Exact dimer ground states of a spin-(½, ½, 1, 1) chain with two dimers per cell

Each cell n ∈ ℤ has spins aₙ, bₙ, cₙ and dₙ of lengths ½, ½, 1 and 1 (ħ = 1), in that order. With Tₙ = aₙ + bₙ and Uₙ = cₙ + dₙ,

H = D + λV, D = Σₙ [0.5 Tₙ² + 0.5 Uₙ²], V = Σₙ [cₙ·Tₙ₊₁ + dₙ·Tₙ + 2 aₙ·Uₙ + 2 bₙ·Uₙ].

Singlets on these dimers have energy 0. Bracket the range −λ₋ ≤ λ ≤ λ₊ in which no state is lower.

Bounds are rounded outwards (lower ones down, upper ones up), but values after ≈ are rounded to the nearest. Percentages come from the printed bounds.

If C is a spin, or a sum of spins, outside a dimer of total spin T, and has length at most ℓ, then −r T²/2 ≤ C·T ≤ ℓ T²/2, with r = 1 for ℓ = ½ and ℓ + 1 otherwise, the triplet being the worst case. H ≥ 0 as long as each dimer's term in D pays for its terms in λV.

For λ > 0, the terms of V, grouped by dimer, obey (cₙ₋₁ + dₙ)·Tₙ ≥ −3 Tₙ²/2 and 2 (aₙ + bₙ)·Uₙ ≥ −4 Uₙ²/2, so λ₊ ≥ 1/4. H is also the sum of the translates of

0.375 T₁² + 0.125 T₂² + 0.5 U₁² + λ[c₁·T₂ + d₁·T₁ + 2 a₁·U₁ + 2 b₁·U₁],

which on a₁…b₂ first turns negative at |λ| = 0.3500 for total spin 0, 0.3503 for 1, 0.5798 for 2 and 2.2573 for 3 (and no sooner for any other), so λ₊ ≥ 0.35.

Any state with ⟨λV⟩ < 0 wins once |λ| > ⟨D⟩/|⟨V⟩|. Trial states that gained little or nothing are left out. As a product state that repeats every two cells, couple a₁ + b₁ (spin 1) with d₁ to a singlet, so that, for example, ⟨a₁·d₁⟩ = −1; couple c₁ with a₂ to total spin ½, pointing up, so that ⟨c₁·a₂⟩ = −1, ⟨cᶻ₁⟩ = 2/3 and ⟨aᶻ₂⟩ = −1/6; couple b₂ + c₂ (spin 3/2) with d₂ to total spin ½, pointing down, so that ⟨b₂·d₂⟩ = −5/6, ⟨c₂·d₂⟩ = −5/3, ⟨bᶻ₂⟩ = −5/18, ⟨cᶻ₂⟩ = −5/9 and ⟨dᶻ₂⟩ = 1/3. Per cell this has ⟨D⟩ = 223/108 and ⟨V⟩ = −13/3, so λ₊ ≤ 223/468 ≈ 0.4765. The best state of a finite run, with singlets elsewhere, gives λ₊ ≤ 2/5 on a₁…d₁ (total spin 0) and 0.3778 on c₁…d₂ (0). Matrix-product states of bond dimension χ give λ₊ ≤ 1.7437/4.8072 ≤ 0.3628 (χ = 16). Sharing each term among its copies in a cluster, equally or optimally, gives these lower bounds on λ₊:

best cluster tried of each length | equal shares | optimized | short of 0.3628 by | time
a₁…b₂ | 0.2999 | 0.350 | 3.5% | 0.02 s
a₁…c₂ | 0.2999 | 0.350 | 3.5% | 0.03 s
c₁…b₃ | 0.197 | 0.3538 | 2.5% | 0.2 s
b₁…b₃ | 0.243 | 0.3539 | 2.5% | 0.7 s
a₁…b₃ | 0.316 | 0.3588 | 1.1% | 3 s

So 0.3588 ≤ λ₊ ≤ 0.3628. The lower bound comes from the row a₁…b₃, and the upper from the state with χ = 16, by separate certificates that are not printed.

For λ < 0, the terms of −V, grouped by dimer, obey −(cₙ₋₁ + dₙ)·Tₙ ≥ −2 Tₙ²/2 and −2 (aₙ + bₙ)·Uₙ ≥ −2 Uₙ²/2, so λ₋ ≥ 1/2. H is also the sum of the translates of

(1/3) T₁² + (1/6) T₂² + 0.5 U₁² + λ[c₁·T₂ + d₁·T₁ + 2 a₁·U₁ + 2 b₁·U₁],

which on a₁…b₂ first turns negative at |λ| = 0.6347 for total spin 1, 0.6078 for 2, 0.5907 for 3 and 0.6667 for 4 (and no sooner for any other), so λ₋ ≥ 0.59.

As a product state that repeats every cell, point a₁, b₁, c₁, d₁ up. Per cell this has ⟨D⟩ = 4 and ⟨V⟩ = 6, so λ₋ ≤ 2/3. Finite runs give λ₋ ≤ 0.6517 on c₁…d₂ (total spin 2). Matrix-product states give λ₋ ≤ 3.0765/4.8729 ≤ 0.6314 (χ = 4) and 2.3472/3.9142 ≤ 0.5997 (χ = 8). Clusters give these lower bounds on λ₋:

best cluster tried of each length | equal shares | optimized | short of 0.5997 by | time
a₁…b₂ | 0.579 | 0.5906 | 1.5% | 0.03 s
a₁…c₂ | 0.579 | 0.5906 | 1.5% | 0.03 s
a₁…d₂ | 0.525 | 0.5944 | 0.88% | 0.1 s
a₁…a₃ | 0.525 | 0.5944 | 0.88% | 0.4 s
a₁…b₃ | 0.5519 | 0.5956 | 0.68% | 2 s

So 0.5956 ≤ λ₋ ≤ 0.5997. The lower bound comes from the row a₁…b₃, and the upper from the state with χ = 8, by separate certificates that are not printed.